Tsirelson's bound for a Bell operator with 4 + 3 observables

Hermitian operators Aᵢ on one system and Bⱼ on another all square to 1. Let E₀ be the least mean of H over all such operators and all states. Does the bound for numbers ±1 still hold?
  (a) H = A₁(B₁ + B₂ + B₃) + A₂(B₁ + B₂ − B₃) + A₃(B₁ − B₂ − B₃) + A₄(B₁ − B₂ − B₃)
  (b) H = A₁(B₁ + B₂ + B₃) + A₂(B₁ + B₂ − B₃) + A₃(B₁ + B₂ − B₃) + A₄(B₁ + B₂ + B₃)
  (c) H = A₁(2B₁ + B₂ + B₃) + A₂(B₁ + 2B₂ + B₃) + A₃(B₁ + B₂ − 2B₃) + A₄(B₁ − B₂ + B₃)
  (d) H = A₁(2B₁ + B₂ + B₃) + A₂(2B₁ − B₂ − 2B₃) + A₃(2B₁ + B₂ + B₃) + A₄(B₁ − 2B₂ − 2B₃)

Bounds are rounded outwards (lower ones down, upper ones up). Percentages come from the rounded numbers as printed.

(a) Write H = Σ AᵢCᵢ. With numbers ±1, the best A's give −Σ|Cᵢ|, and B₁ = 1 loses nothing. The signs of the B's give Σ|Cᵢ| = 6 for +++, 6 for ++−, 4 for +−+, 8 for +−−. So classically H ≥ −8.

For operators, with braces for anticommutators,
  C₁² = 3 + {B₁, B₂} + {B₁, B₃} + {B₂, B₃}
  C₂² = 3 + {B₁, B₂} − {B₁, B₃} − {B₂, B₃}
  C₃² = 3 − {B₁, B₂} − {B₁, B₃} + {B₂, B₃}
  C₄² = 3 − {B₁, B₂} − {B₁, B₃} + {B₂, B₃}
Weights are chosen roughly in proportion to 1/√⟨Cᵢ²⟩ at a numerical minimum of ⟨H⟩. The anticommutators cancel or fit into squares: W = 5C₁² + 5C₂² + 3C₃² + 3C₄² = 48 + 4{B₁, B₂} − 6{B₁, B₃} + 6{B₂, B₃} = 65 − [(2B₁ − 2B₂ + 3B₃)²] ≤ 65. As ⟨AᵢCᵢ⟩² ≤ ⟨Cᵢ²⟩, Cauchy–Schwarz gives ⟨H⟩² ≤ (1/5 + 1/5 + 1/3 + 1/3)·65 = 208/3, and E₀ ≥ −4√39/3 ≥ −8.3267.

In a singlet, spin components along unit vectors a and b have the mean product −a·b, so an Aᵢ along Cᵢ gives minus its length. With Pauli matrices Z and X, take B₁ = Z, B₂ = −(5/13)Z − (12/13)X, B₃ = −(4/5)Z − (3/5)X. Then
  C₁ = −(12/65)Z − (99/65)X, of length 3√1105/65
  C₂ = (92/65)Z − (21/65)X, of length √8905/65
  C₃ = (142/65)Z + (99/65)X, of length √29965/65
  C₄ = (142/65)Z + (99/65)X, of length √29965/65
and ⟨H⟩ ≤ −8.3122, which breaks the classical bound.

Hence −8.3267 ≤ E₀ ≤ −8.3122, a gap of 4.6% of the trial state's violation of the classical bound (8.3122 − 8 = 0.3122).

(b) The signs of the B's give Σ|Cᵢ| = 8 for +++, 8 for ++−, 4 for +−+, 4 for +−−. So classically H ≥ −8.

For operators,
  C₁² = 3 + {B₁, B₂} + {B₁, B₃} + {B₂, B₃}
  C₂² = 3 + {B₁, B₂} − {B₁, B₃} − {B₂, B₃}
  C₃² = 3 + {B₁, B₂} − {B₁, B₃} − {B₂, B₃}
  C₄² = 3 + {B₁, B₂} + {B₁, B₃} + {B₂, B₃}
Then W = C₁² + C₂² + C₃² + C₄² = 12 + 4{B₁, B₂} = 20 − [4(B₁ − B₂)²] ≤ 20. So ⟨H⟩² ≤ (1 + 1 + 1 + 1)·20 = 80, and E₀ ≥ −4√5 ≥ −8.9443.

Take B₁ = Z, B₂ = Z, B₃ = X. Then
  C₁ = 2Z + X, of length √5
  C₂ = 2Z − X, of length √5
  C₃ = 2Z − X, of length √5
  C₄ = 2Z + X, of length √5
and ⟨H⟩ = −4√5 ≤ −8.9442, which breaks the classical bound. The bounds meet, so E₀ = −4√5 ≈ −8.9443.

(c) The signs of the B's give Σ|Cᵢ| = 9 for +++, 9 for ++−, 7 for +−+, 5 for +−−. So classically H ≥ −9.

For operators,
  C₁² = 6 + 2{B₁, B₂} + 2{B₁, B₃} + {B₂, B₃}
  C₂² = 6 + 2{B₁, B₂} + {B₁, B₃} + 2{B₂, B₃}
  C₃² = 6 + {B₁, B₂} − 2{B₁, B₃} − 2{B₂, B₃}
  C₄² = 3 − {B₁, B₂} + {B₁, B₃} − {B₂, B₃}
Then W = 2C₁² + 2C₂² + 3C₃² + 4C₄² = 54 + 7{B₁, B₂} + 4{B₁, B₃} − 4{B₂, B₃} = 71 − [(1/3)(−4B₁ + 4B₂ + 3B₃)² + (5/3)(B₁ − B₂)²] ≤ 71. So ⟨H⟩² ≤ (1/2 + 1/2 + 1/3 + 1/4)·71 = 1349/12, and E₀ ≥ −10.6027.

Take B₁ = Z, B₂ = (4/5)Z + (3/5)X, B₃ = (3/5)Z − (4/5)X. Then
  C₁ = (17/5)Z − (1/5)X, of length √290/5
  C₂ = (16/5)Z + (2/5)X, of length 2√65/5
  C₃ = (3/5)Z + (11/5)X, of length √130/5
  C₄ = (4/5)Z − (7/5)X, of length √65/5
and ⟨H⟩ ≤ −10.5235, which breaks the classical bound.

Hence −10.6027 ≤ E₀ ≤ −10.5235, a gap of 5.2% of the trial state's violation of the classical bound (10.5235 − 9 = 1.5235).

(d) The signs of the B's give Σ|Cᵢ| = 12 for +++, 8 for ++−, 6 for +−+, 10 for +−−. So classically H ≥ −12.

For operators,
  C₁² = 6 + 2{B₁, B₂} + 2{B₁, B₃} + {B₂, B₃}
  C₂² = 9 − 2{B₁, B₂} − 4{B₁, B₃} + 2{B₂, B₃}
  C₃² = 6 + 2{B₁, B₂} + 2{B₁, B₃} + {B₂, B₃}
  C₄² = 9 − 2{B₁, B₂} − 2{B₁, B₃} + 4{B₂, B₃}
Then W = 5C₁² + 4C₂² + 5C₃² + 4C₄² = 132 + 4{B₁, B₂} − 4{B₁, B₃} + 34{B₂, B₃} = 201 − [(B₁ − 4B₂ + 4B₃)² + 18(B₂ − B₃)²] ≤ 201. So ⟨H⟩² ≤ (1/5 + 1/4 + 1/5 + 1/4)·201 = 1809/10, and E₀ ≥ −13.4500.

Take B₁ = Z, B₂ = X, B₃ = X. Then
  C₁ = 2Z + 2X, of length 2√2
  C₂ = 2Z − 3X, of length √13
  C₃ = 2Z + 2X, of length 2√2
  C₄ = Z − 4X, of length √17
and ⟨H⟩ = −4√2 − √13 − √17 ≤ −13.3855, which breaks the classical bound.

Hence −13.4500 ≤ E₀ ≤ −13.3855, a gap of 4.7% of the trial state's violation of the classical bound (13.3855 − 12 = 1.3855).